Magnetization curves of an Ising model on the Shastry–Sutherland lattice, with J₁, J₂, J₄ and J₅

The infinite Shastry–Sutherland lattice has sites (1,−2), (−2,−1), (2,1), (−1,2), repeated with periods (6,0) and (0,6), with metric R² = x² + y². Each site has a spin σ = ±1, and H = Σ J σᵢσⱼ, counting each pair once, with couplings labelled by symmetry class.

class | R² | example | pairs per site
1 | 8 | (4,−1) to (2,1) | 1/2
2 | 10 | (2,1) to (−1,2) | 2
4 | 32 | (1,−2) to (5,2) | 1/2
5 | 34 | (1,−2) to (−4,1) | 2

Bound the least energy per site E₀ at each magnetization M from 0 to 1, for (J₁, J₂, J₄, J₅) = (12, 1, 5, 3), (20, 17, 1, 1), (3, 2, 2, −3), (5, 5, 1, −3), (3, 1, 2, 1), (10, 11, 5, 10), (4, 2, −1, 1) and (20, 14, −5, −2).

With spatial averages M = ⟨σ⟩ and C = ⟨σᵢσⱼ⟩, the energy per site is E = (1/2)J₁C₁ + 2J₂C₂ + (1/2)J₄C₄ + 2J₅C₅. An inequality that holds in every state of a small cluster can be averaged over all the cluster's symmetry images. That makes it a linear constraint on these moments in any configuration, periodic or not. Below, a, b, c, … are the values on a cluster's sites, in order, and brackets give the classes of their pairs. Coexisting domains of two structures attain the chord between their points (M, E). Kanamori's method proves a chord to be E₀ by writing E minus the chord as a sum of nonnegative terms.

For (12, 1, 5, 3), E = 6C₁ + 2C₂ + (5/2)C₄ + 6C₅. A search of periodic cells suggests these structures, with moments (M, C₁, C₂, C₄, C₅):
I: σ = −1 only where y ≡ 2 mod 3 (4-site cell); (0, −1, 0, −1, 0); E = −17/2
II: σ = −1 only where y ≡ 1, 2 mod 9 (12-site cell); (1/3, −1/3, 1/3, −1/3, −1/3); E = −25/6
III: σ = −1 only where x − y ≡ 2 mod 3 (4-site cell); (1/2, 0, 0, 0, 0); E = 0
IV: σ = +1 everywhere; (1, 1, 1, 1, 1); E = 33/2

On the pair a (1,−2), b (5,2) [in class 4], L₁ = ⟨(1−a)(1−b)⟩ = 1 − 2M + C₄ ≥ 0.
On (4,−1), (2,1) [in class 1], L₂ = ⟨(1−a)(1−b)⟩ = 1 − 2M + C₁ ≥ 0.
On the triangle a (4,−1), b (−1,2), c (1,4) [bc in class 1; ab, ac in 5], ⟨(a+b+c)²⟩ = 3 + 2C₁ + 4C₅ ≥ 1, as the sum is odd, so L₃ = 1 + C₁ + 2C₅ ≥ 0.
On a (4,−1), b (2,1), c (−1,2), d (1,4) [ab, cd in 1; bc, bd in 2; ac, ad in 5], ⟨(a+b+c+d−1)²⟩ = 5 − 8M + 4C₁ + 4C₂ + 4C₅ ≥ 1, so L₄ = 1 − 2M + C₁ + C₂ + C₅ ≥ 0.
Chord I–II is exact, as E − (13M − 17/2) = (5/2)L₁ + 2L₂ + 2L₃ + 2L₄ ≥ 0.
On (1,−2), (−4,1) [in class 5], L₅ = ⟨(1−a)(1−b)⟩ = 1 − 2M + C₅ ≥ 0.
Chord II–III is exact, as E − (25M − 25/2) = (5/2)L₁ + 4L₂ + 2L₄ + 4L₅ ≥ 0.
On (2,1), (−1,2) [in class 2], L₆ = ⟨(1−a)(1−b)⟩ = 1 − 2M + C₂ ≥ 0.
Chord III–IV is exact, as E − (33M − 33/2) = (5/2)L₁ + 6L₂ + 6L₅ + 2L₆ ≥ 0.

So in a field, with energy E − hM, M = 0 for 0 < h < 13, M = 1/3 for 13 < h < 25, M = 1/2 for 25 < h < 33 and M = 1 for h > 33. A linear program at fixed M also bounds E₀, starting from the range that the one-site moment leaves each term alone (Fréchet's inequalities). The table gives its bound at the M of I, II and III as larger clusters are admitted, and the worst gap there, relative to the 17/2 by which I beats a random arrangement with the same M, which has E = 0.

M | 0 | 1/3 | 1/2 | gap
each term alone (Fréchet) | −33/2 | −11/2 | 0 | 94%
plus L on ≤ 3 sites | −21/2 | −11/2 | 0 | 24%
plus L on ≤ 4 sites | −17/2 | −25/6 | 0 | 0

For (20, 17, 1, 1), E = 10C₁ + 34C₂ + (1/2)C₄ + 2C₅. The candidates are:
V: σ = −1 only where x ≡ 0 mod 2 (4-site cell); (0, 1, −1, 1, −1); E = −51/2
VI: σ = −1 only where y ≡ 1, 5 mod 9 (12-site cell); (1/3, −1/3, −1/3, 1, 1/3); E = −27/2
III: M = 1/2, E = 0
IV: M = 1, E = 93/2

On the rhombus a (1,−2), b (4,−1), c (2,1), d (5,2) [bc in 1; ab, ac, bd, cd in 2; ad in 4], ⟨(a+b+c+d−1)²⟩ = 5 − 8M + 2C₁ + 8C₂ + 2C₄ ≥ 1, so L₇ = 2 − 4M + C₁ + 4C₂ + C₄ ≥ 0.
Chord V–VI is exact, as E − (36M − 51/2) = 2L₄ + 8L₇ + (15/2)(1 − C₄) ≥ 0.
Chord VI–III is exact, as E − (81M − 81/2) = (15/2)L₂ + 2L₄ + 30L₆ + (1/2)L₇ ≥ 0.
Chord III–IV is exact, as E − (93M − 93/2) = (1/2)L₁ + 10L₂ + 2L₅ + 34L₆ ≥ 0.
So M = 0 for 0 < h < 36, M = 1/3 for 36 < h < 81, M = 1/2 for 81 < h < 93 and M = 1 for h > 93. At M = 0 the linear program's bound, with Fréchet's inequalities always kept, drops from −51/2 to −53/2 without L₄ and −85/2 without L₇. No other single L matters there.

For (3, 2, 2, −3), E = (3/2)C₁ + 4C₂ + C₄ − 6C₅. The candidates are:
VII: σ = −1 only where y ≡ 1, 4, 8, 11 mod 12 (8-site cell); (0, 0, −1/2, 0, 1/2); E = −5
VIII: σ = −1 only where y ≡ 0, 2 mod 5 (20-site cell); (1/5, 1/5, −1/5, −3/5, 3/5); E = −47/10
IX: σ = −1 only where y ≡ 1, 8 mod 12 (8-site cell); (1/2, 0, 0, 0, 1/2); E = −3
IV: M = 1, E = 1/2

On (4,−1), (2,1), (−1,2) [ab in 1; bc in 2; ac in 5], (b+c−a)² ≥ 1 gives L₈ = 1 − C₁ + C₂ − C₅ ≥ 0.
On (1,−2), (2,1), (5,2) [ab, bc in 2; ac in 4], (a+b+c)² ≥ 1 gives L₉ = 1 + 2C₂ + C₄ ≥ 0.
On the sites of L₃, (b+c−a)² ≥ 1 gives L₁₀ = 1 + C₁ − 2C₅ ≥ 0.
Chord VII–VIII is exact, as E − ((3/2)M − 5) = (3/8)L₇ + (5/4)L₈ + (5/8)L₉ + (19/8)L₁₀ ≥ 0.
On the sites of L₄, ⟨(b+c+d−a−1)²⟩ = 5 − 4M + 4C₂ − 4C₅ ≥ 1, so L₁₁ = 1 − M + C₂ − C₅ ≥ 0.
Chord VIII–IX is exact, as E − ((17/3)M − 35/6) = (5/6)L₁ + (1/6)L₇ + (4/3)L₁₀ + (10/3)L₁₁ ≥ 0.
Chord IX–IV is exact, as E − (7M − 13/2) = L₁ + L₆ + (3/2)L₁₀ + 3L₁₁ ≥ 0.
So M = 0 for 0 < h < 3/2, M = 1/5 for 3/2 < h < 17/3, M = 1/2 for 17/3 < h < 7 and M = 1 for h > 7. At M = 0 the linear program's bound drops from −5 to −11/2 without L₈, −75/14 without L₉ and −17/2 without L₁₀. No other single L matters there.

For (5, 5, 1, −3), E = (5/2)C₁ + 10C₂ + (1/2)C₄ − 6C₅. The candidates are:
VII: M = 0, E = −8
VI: M = 1/3, E = −17/3
IX: M = 1/2, E = −3
IV: M = 1, E = 7

On (2,1), (−1,2), (1,4) [bc in 1; ab, ac in 2], (a+b+c)² ≥ 1 gives L₁₂ = 1 + C₁ + 2C₂ ≥ 0.
Chord VII–VI is exact, as E − (7M − 8) = (1/2)L₇ + (1/2)L₁₀ + 5L₁₁ + (3/2)L₁₂ ≥ 0.
Chord VI–IX is exact, as E − (16M − 11) = 6L₆ + (1/2)L₇ + 2L₁₀ + 2L₁₁ ≥ 0.
Chord IX–IV is exact, as E − (20M − 13) = (1/2)L₁ + 9L₆ + (5/2)L₁₀ + L₁₁ ≥ 0.
So M = 0 for 0 < h < 7, M = 1/3 for 7 < h < 16, M = 1/2 for 16 < h < 20 and M = 1 for h > 20. At M = 0 the linear program's bound drops from −8 to −9 without L₁₀ and −9 without L₁₂. No other single L matters there.

For (3, 1, 2, 1), E = (3/2)C₁ + 2C₂ + C₄ + 2C₅. The candidates are:
I: M = 0, E = −5/2
X: σ = −1 only where y ≡ 1, 2, 8, 10 mod 15 (20-site cell); (1/5, 1/5, −1/5, −3/5, −3/5); E = −19/10
III: M = 1/2, E = 0
IV: M = 1, E = 13/2

Chord I–X is exact, as E − (3M − 5/2) = (1/2)L₁ + (1/2)L₃ + L₄ + (1/2)L₉ ≥ 0.
Chord X–III is exact, as E − ((19/3)M − 19/6) = (5/6)L₁ + (4/3)L₄ + (2/3)L₅ + (1/6)L₇ ≥ 0.
Chord III–IV is exact, as E − (13M − 13/2) = L₁ + (3/2)L₂ + 2L₅ + 2L₆ ≥ 0.
So M = 0 for 0 < h < 3, M = 1/5 for 3 < h < 19/3, M = 1/2 for 19/3 < h < 13 and M = 1 for h > 13. At M = 0 the linear program's bound drops from −5/2 to −3 without L₃. No other single L matters there.

For (10, 11, 5, 10), E = 5C₁ + 22C₂ + (5/2)C₄ + 20C₅. The candidates are:
V: M = 0, E = −69/2
III: M = 1/2, E = 0
IV: M = 1, E = 99/2

Chord V–III is exact, as E − (69M − 69/2) = (5/2)L₄ + (35/2)L₅ + (19/2)L₆ + (5/2)L₇ ≥ 0.
Chord III–IV is exact, as E − (99M − 99/2) = (5/2)L₁ + 5L₂ + 20L₅ + 22L₆ ≥ 0.
So M = 0 for 0 < h < 69, M = 1/2 for 69 < h < 99 and M = 1 for h > 99.

For (4, 2, −1, 1), E = 2C₁ + 4C₂ − (1/2)C₄ + 2C₅. The candidates are:
V: M = 0, E = −9/2
XI: σ = −1 only where y ≡ 0 mod 4 (8-site cell); (1/2, 0, 0, 1, 0); E = −1/2
IV: M = 1, E = 15/2

Chord V–XI is exact, as E − (8M − 9/2) = 2L₄ + 2L₆ + (1/2)(1 − C₄) ≥ 0.
Chord XI–IV is exact, as E − (16M − 17/2) = 2L₂ + 2L₅ + 4L₆ + (1/2)(1 − C₄) ≥ 0.
So M = 0 for 0 < h < 8, M = 1/2 for 8 < h < 16 and M = 1 for h > 16.

For (20, 14, −5, −2), E = 10C₁ + 28C₂ − (5/2)C₄ − 4C₅. The candidates are:
XII: σ = −1 only where x − y ≡ 1, 3 mod 8 (16-site cell); (0, 0, −1/2, 1, 1/2); E = −37/2
VI: M = 1/3, E = −33/2
IV: M = 1, E = 63/2

On a (1,−2), b (−2,−1), c (2,1), d (−1,2), e (1,4), add these lines, whose means follow the arrows:
  −(a + b + c + d) → −4M
  2ce + ab + ac + bd + cd → 6C₂
  −2be → −2C₅
  ad − bc → 0, in a further class 3, with R² = 20
Over 2⁵ states the least sum is −4, so L₁₃ = 2 − 2M + 3C₂ − C₅ ≥ 0.
Chord XII–VI is exact, as E − (6M − 37/2) = 2L₁₁ + 10L₁₂ + 2L₁₃ + (5/2)(1 − C₄) ≥ 0.
Chord VI–IV is exact, as E − (72M − 81/2) = 8L₂ + 28L₆ + 2L₁₀ + (5/2)(1 − C₄) ≥ 0.
So M = 0 for 0 < h < 6, M = 1/3 for 6 < h < 72 and M = 1 for h > 72.

The searches whose results were kept took 0.05 s, with candidate clusters and inequalities already listed.